Is there a gap in the truncated ν = 1/3 Haldane pseudopotential on a thin cylinder?

Spinless fermions fill an infinite row of Landau orbitals, at any filling, with H = Σ(nᵢnᵢ₊₂ + κqᵢ†qᵢ), qᵢ = cᵢ₊₁cᵢ₊₂ − λcᵢcᵢ₊₃, κ = 4 and λ = 3/2. Each nᵢnᵢ₊₂ is shared equally by the two four-site terms that contain it. In occupation numbers H = Σhᵢ, where hᵢ acts on 4 consecutive sites as 13P₁ + (1/2)P₂ + (9/2)P₃ + (19/2)P₄ + 14P₅, with orthogonal projectors on
P₁: 2|0110⟩ − 3|1001⟩
P₂: the span of |0101⟩, |1010⟩
P₃: the span of |0111⟩, |1110⟩
P₄: the span of |1011⟩, |1101⟩
P₅: |1111⟩
Bound Δ, the infimum of the positive spectrum over all finite defects and domain walls between zero-energy states.

All bounds are rounded outwards (lower ones down, upper ones up). The percentage width comes from the printed bounds, as does the percentage after “at least”, which is rounded down.

The moves conserve the count N(1). Up to period 3, the repeating pattern on which no term acts is 0.

Upper bounds. H maps a finite defect in such patterns only to other shapes and positions of it, and any positive level among these is at least Δ. A search of hundreds of defects for low levels gave these examples:
- …000 110111 000… and …000 1001111 000… form a closed class, which stays in place. On it H = [[32,−6], [−6,32]]. Here the lowest level is 26.
- …000 11 000… and …000 1001 000… form a closed class, which stays in place. On it H = [[4,−6], [−6,9]]. Here there is 1 zero mode, and the next level is 13.
- …000 101 000… cannot move. On it H = 1.

On 5 sites, h₁+h₂ splits the strings on which it acts into connected classes:
00101 (and 1 more with this spectrum): 1/2
00110 01001 (and 1 more with this spectrum): [[4,−6], [−6,9]], eigenvalues 0, 13
00111 (and 1 more with this spectrum): 9/2
01010 (and 1 more with this spectrum): 1
01011 (and 1 more with this spectrum): 10
01101 10011 (and 1 more with this spectrum): [[27,−12], [−12,18]]/2, characteristic polynomial 2x² − 45x + 171, eigenvalues (45 − 3√73)/4, (45 + 3√73)/4
01110: 9
01111 (and 1 more with this spectrum): 37/2
10111 (and 1 more with this spectrum): 14
11011: 19
11111: 28

On 7 sites, h₁+h₂+h₃+h₄ has these lowest classes:
0000101 (and 3 more with this spectrum): 1/2
0000111 (and 3 more with this spectrum): 9/2
0001010 (and 2 more with this spectrum): 1
0001101 0010011 (and 1 more with this spectrum): [[27,−12], [−12,18]]/2, characteristic polynomial 2x² − 45x + 171, eigenvalues (45 − 3√73)/4, (45 + 3√73)/4
0010101 (and 1 more with this spectrum): 3/2
0010110 0011001 0100101 (and 1 more with this spectrum): [[28,−12,0], [−12,26,−12], [0,−12,19]]/2, characteristic polynomial 2x³ − 73x² + 733x − 1766, eigenvalues 3.53, 11.8, 21.1
0011010 0100110 0101001 (and 1 more with this spectrum): [[14,−6,0], [−6,13,−6], [0,−6,10]], characteristic polynomial x³ − 37x² + 380x − 956, eigenvalues 3.74, 12.1, 21.2
0101010 (and 1 more with this spectrum): 2
0110001 1000110 1001001: [[4,0,−6], [0,4,−6], [−6,−6,18]], eigenvalues 0, 4, 22
0110101 1001101 1010011 (and 1 more with this spectrum): [[29,−12,0], [−12,45,−12], [0,−12,19]]/2, characteristic polynomial 8x³ − 372x² + 4846x − 17883, eigenvalues 6.41, 12.8, 27.3

Lower bounds. Let εₘ be the least nonzero level of m consecutive terms with open ends. Terms more than 3 apart commute, so their products are ≥ 0, and ‖h‖ ≤ 14. Squaring the block and adding its translates, as Knabe did, then gives Δ ≥ (mεₘ − 3² × 14)/(m − 3), which no length below makes positive. More flexibly, a semidefinite program makes Σᵢⱼhᵢhⱼ/(m − |i − j|) − γΣhᵢ/m + Y⊗1 − 1⊗Y ≥ 0 on the block, where Y acts on the excited states of m − 1 terms, within each class of strings that they connect. Over all translates Y cancels and only distant products are missing, so H² ≥ γH and Δ ≥ γ.
m | largest matrix | εₘ ≥ | in the class of | unknowns in Y | γ | seconds
4 | 3 | 1/2 | 0000101 | 58 | fails (≈ −5.0) | 0.08
5 | 6 | 1/2 | 00000101 | 138 | fails (≈ −5.0) | 0.1
6 | 6 | 1/2 | 000000101 | 327 | fails (≈ −5.0) | 0.2
7 | 10 | 0.499999 | 0000000101 | 760 | 0.740 | 2
8 | 10 | 0.499999 | 00000000101 | 1756 | 0.740 | 6
9 | 20 | 0.499999 | 000000000101 | 4051 | 0.740 | 33

What mattered at m = 8. Each version of that inequality is limited by a worst block state (uncertified), whose products at distance 0, 1, … add up to about the best γ, in units of its energy. With Y = 0 it has 7, 24, ≈0, 19, 19, ≈0, 24, 7% of its energy on successive terms (averaged over degenerate states), whereas Y forces equal shares.
version | % of its energy in the leading parts of h | products by distance | γ
Y = 0 | P₁: 86, P₄: 14 | 12.498, −3.717, ≈0, −12.225, ≈0, ≈0, ≈0, ≈0 | none
no products beyond distance 3 | P₁: 100 | 13.000, ≈0, ≈0, −18.000 | none
full | P₁: 100 | 13.000, ≈0, ≈0, −12.970, ≈0, ≈0, 0.710, ≈0 | 0.740

So 0.740 ≤ Δ ≤ 1, a width of 26% of the upper bound. The level ε₉ ≤ 0.500001, with 50, ≈0, ≈0, ≈0, ≈0, ≈0, ≈0, ≈0, 50% of its energy on successive terms (averaged over its degenerate states), lies at least 32% below Δ: the ends put it inside the bulk gap.